Energy bounds for the spin-1 XX chain with random bonds

An infinite chain has spins Sₙ of length 1 (ħ = 1). A bond of type A adds 0.75 (SˣₙSˣₙ₊₁ + SʸₙSʸₙ₊₁) to H, and one of type B adds SˣₙSˣₙ₊₁ + SʸₙSʸₙ₊₁. Each bond is independently A with probability 1/2. Bound the ground-state energy per site, e.

Bounds are rounded outwards (lower ones down, upper ones up). Gaps and percentages come from the printed numbers.

Share each term equally among the windows of three spins that hold it. H is the sum of the windows' operators, so e is at least the mean of their lowest levels.

bonds | frequency | operator | lowest level
AA | 1/4 | 0.375 (Sˣ₁Sˣ₂ + Sʸ₁Sʸ₂) + 0.375 (Sˣ₂Sˣ₃ + Sʸ₂Sʸ₃) | −3√6/8 ≈ −0.9186
AB | 1/4 | 0.375 (Sˣ₁Sˣ₂ + Sʸ₁Sʸ₂) + 0.5 (Sˣ₂Sˣ₃ + Sʸ₂Sʸ₃) | −1.0729
BA | 1/4 | 0.5 (Sˣ₁Sˣ₂ + Sʸ₁Sʸ₂) + 0.375 (Sˣ₂Sˣ₃ + Sʸ₂Sʸ₃) | −1.0729
BB | 1/4 | 0.5 (Sˣ₁Sˣ₂ + Sʸ₁Sʸ₂) + 0.5 (Sˣ₂Sˣ₃ + Sʸ₂Sʸ₃) | −√6/2 ≈ −1.2247

So e ≥ −1.0723.

On four spins equal shares give −1.0438. Shares may depend on the word, if they still add up along the chain. These optimized and rounded ones do better:

bonds | frequency | operator | lowest level
AAA | 1/8 | 0.2 (Sˣ₁Sˣ₂ + Sʸ₁Sʸ₂) + 0.4 (Sˣ₂Sˣ₃ + Sʸ₂Sʸ₃) + 0.15 (Sˣ₃Sˣ₄ + Sʸ₃Sʸ₄) | −0.8830
AAB | 1/8 | 0.2 (Sˣ₁Sˣ₂ + Sʸ₁Sʸ₂) + 0.4 (Sˣ₂Sˣ₃ + Sʸ₂Sʸ₃) + 0.2 (Sˣ₃Sˣ₄ + Sʸ₃Sʸ₄) | −0.9411
ABA | 1/8 | 0.2 (Sˣ₁Sˣ₂ + Sʸ₁Sʸ₂) + 0.6 (Sˣ₂Sˣ₃ + Sʸ₂Sʸ₃) + 0.25 (Sˣ₃Sˣ₄ + Sʸ₃Sʸ₄) | −1.2384
ABB | 1/8 | 0.2 (Sˣ₁Sˣ₂ + Sʸ₁Sʸ₂) + 0.5 (Sˣ₂Sˣ₃ + Sʸ₂Sʸ₃) + 0.3 (Sˣ₃Sˣ₄ + Sʸ₃Sʸ₄) | −1.1768
BAA | 1/8 | 0.2 (Sˣ₁Sˣ₂ + Sʸ₁Sʸ₂) + 0.3 (Sˣ₂Sˣ₃ + Sʸ₂Sʸ₃) + 0.15 (Sˣ₃Sˣ₄ + Sʸ₃Sʸ₄) | −0.7652
BAB | 1/8 | 0.2 (Sˣ₁Sˣ₂ + Sʸ₁Sʸ₂) + 0.3 (Sˣ₂Sˣ₃ + Sʸ₂Sʸ₃) + 0.2 (Sˣ₃Sˣ₄ + Sʸ₃Sʸ₄) | −0.8253
BBA | 1/8 | 0.3 (Sˣ₁Sˣ₂ + Sʸ₁Sʸ₂) + 0.5 (Sˣ₂Sˣ₃ + Sʸ₂Sʸ₃) + 0.25 (Sˣ₃Sˣ₄ + Sʸ₃Sʸ₄) | −1.2355
BBB | 1/8 | 0.3 (Sˣ₁Sˣ₂ + Sʸ₁Sʸ₂) + 0.4 (Sˣ₂Sˣ₃ + Sʸ₂Sʸ₃) + 0.3 (Sˣ₃Sˣ₄ + Sʸ₃Sʸ₄) | −1.1816

So e ≥ −1.0309.

From above, cut the chain into blocks in symmetrized ground states, so that cut bonds average to zero. For example, open blocks have ground energies −1.061 for A, −1.414 for B, −2.681 for AAA, −2.998 for AAB, −2.954 for ABA, −3.263 for ABB, −3.318 for BAB and −3.575 for BBB. Cuts chosen from left to right, each after seeing the bonds of the longest allowed block and the next bond, give e ≤ −0.618 for blocks of up to 2 spins, −0.790 for 4, −0.854 for 6 and −0.886 for 8.

In the optimized lower bounds below, each window may pass to the next any operator on their common spins, which can beat the shares printed above. A gap is the distance to −0.886, as a fraction of |e| ≈ 0.886.

spins | words | equal shares | gap | optimized | gap | time
3 | 4 | −1.0723 | 21% | −1.064 | 20% | 0.3 s
4 | 8 | −1.0438 | 18% | −1.027 | 16% | 2 s

Hence −1.027 ≤ e ≤ −0.886. The lower bound comes from the optimized windows of four spins in this table, by a separate certificate that is not printed. As an uncertified estimate, a matrix-product state on a typical sample of 1500 bonds has −0.978 per site, which suggests that roughly 65% of this gap is the upper bound's.